Barta's bound for the XXZ model on a 13-site fragment of the face-centred cubic lattice

For 13 spins 1/2, H = Σ (−SᵢˣSⱼˣ − SᵢʸSⱼʸ + 0.5 SᵢᶻSⱼᶻ) over 16 bonds: 1–4, 2–4, 2–5, 3–5, 4–9, 5–10, 6–8, 6–9, 6–12, 7–10, 7–11, 7–13, 8–12, 9–12, 10–13, 11–13. Bound the lowest energy E with total Sᶻ = 1/2, and the step from E to the lowest energy with Sᶻ = 3/2.

Bounds are rounded outwards (lower ones down, upper ones up) unless marked “about”, and the stars' minima are rounded down. Errors and the step's range come from the printed bounds.

Every exchange element is −1/2, though the graph has odd loops, so E ≥ min Hψ/ψ for any ψ > 0 on the 1716 configurations with 6 spins down. If a counts antiparallel bonds, ψ = 1 has Hψ/ψ = 2 − 0.75a. As a is at most 14 and averages 16×2×6×7/(13×12) = 112/13, −8.5 ≤ E ≤ −4.461.

Take ψ = tᵃ with t = 1.29. Exchanging an antiparallel bond's spins adds −½t^(the change in a) to the diagonal energy. The worst configuration at each a:
a | configurations | down spins of the worst | Hψ/ψ
14 | 1 | {4,5,6,7,12,13} | −1.5 − ½(4t⁻¹ + 6t⁻² + 2t⁻³ + 2t⁻⁴) ≥ −5.681
13 | 10 | {4,5,6,10,11,12} | −1.25 − ½(3 + 5t⁻¹ + 3t⁻² + t⁻³ + t⁻⁴) ≥ −6.003
12 | 58 | {4,5,8,9,10,11} | −1 − ½(6 + 6t⁻¹) ≥ −6.326
11 | 188 | {3,4,7,8,9,10} | −0.75 − ½(2t + 7 + 2t⁻¹) ≥ −6.316
10 | 323 | {3,4,6,7,9,10} | −0.5 − ½(t² + 3t + 6) ≥ −6.268
9 | 390 | {1,5,6,7,8,10} | −0.25 − ½(3t² + 3t + 3) ≥ −6.182
8 | 315 | {2,5,6,7,8,10} | −½(t³ + 3t² + 2t + 2) ≥ −5.860
7 | 206 | {2,3,5,6,8,11} | 0.25 − ½(t⁴ + t³ + t² + 3t + 1) ≥ −5.476
6 | 112 | {3,5,6,9,10,12} | 0.5 − ½(t⁴ + t³ + 2t² + 2t) ≥ −4.913
5 | 70 | {3,5,6,8,10,12} | 0.75 − ½(t³ + 4t²) ≥ −3.652
4 | 29 | {2,3,5,6,8,12} | 1 − ½(t⁴ + t³ + 2t²) ≥ −3.123
3 | 10 | {1…5,9} | 1.25 − ½(t⁴ + 2t²) ≥ −1.799
2 | 2 | {2,4,6,8,9,12} | 1.5 − ½(t³ + t²) ≥ −0.406
1 | 2 | {1,4,6,8,9,12} | 1.75 − ½(t³) ≥ 0.676
So E ≥ −6.326. Raising t worsens the row a = 11, and lowering it a = 12. Numerically, those values of a hold 30% and 23% of the true state's weight.

For comparison, a star of d bonds with Sᶻ = m has its lowest level at −Δ/4 − ½√((d+1)²/4 + (Δ² − 1)m²) if |m| ≤ (d − 1)/2, where Δ = 0.5 is the zz coupling. Its polarized states, at Δd/4, lie higher. H is half the sum of the stars of 1, 2 and 3 bonds around every site, with the minima −0.125 − 2/4, −0.125 − ½√(1.5² − 0.75×0.5²) and −0.125 − 4/4, so E ≥ ½(−2×0.625 − 3×0.844 − 8×1.125) = −6.391.

The eigenvector certifies −5.66198 ≤ E ≤ −5.66197. Barta's and Rayleigh's bounds, each optimized, with parameters counted after symmetry and errors relative to that upper end:
  tᵃ (1 parameter): −6.318 (12%) and −5.335 (5.8%)
  a factor per bond and site (11 parameters): −6.003 (6.0%) and −5.418 (4.3%)
  + pairs at distance 2 (17 parameters, 0.1 s): −5.790 (2.3%) and −5.617 (0.79%)
  + all pairs (30 parameters, 0.2 s): −5.756 (1.7%) and −5.6602 (0.031%)
Rayleigh's best t is about 1.435, and at its unrounded value Barta's bound is about −7.0.

With 5 spins down, such functions give [−5.316, −5.2195]. So by them alone the step lies between −5.316 + 5.6602 = 0.3442 and −5.2195 + 5.756 = 0.5365. That sector's eigenvector certifies [−5.22681, −5.22680], and the two eigenvectors narrow the difference to [0.43516, 0.43518].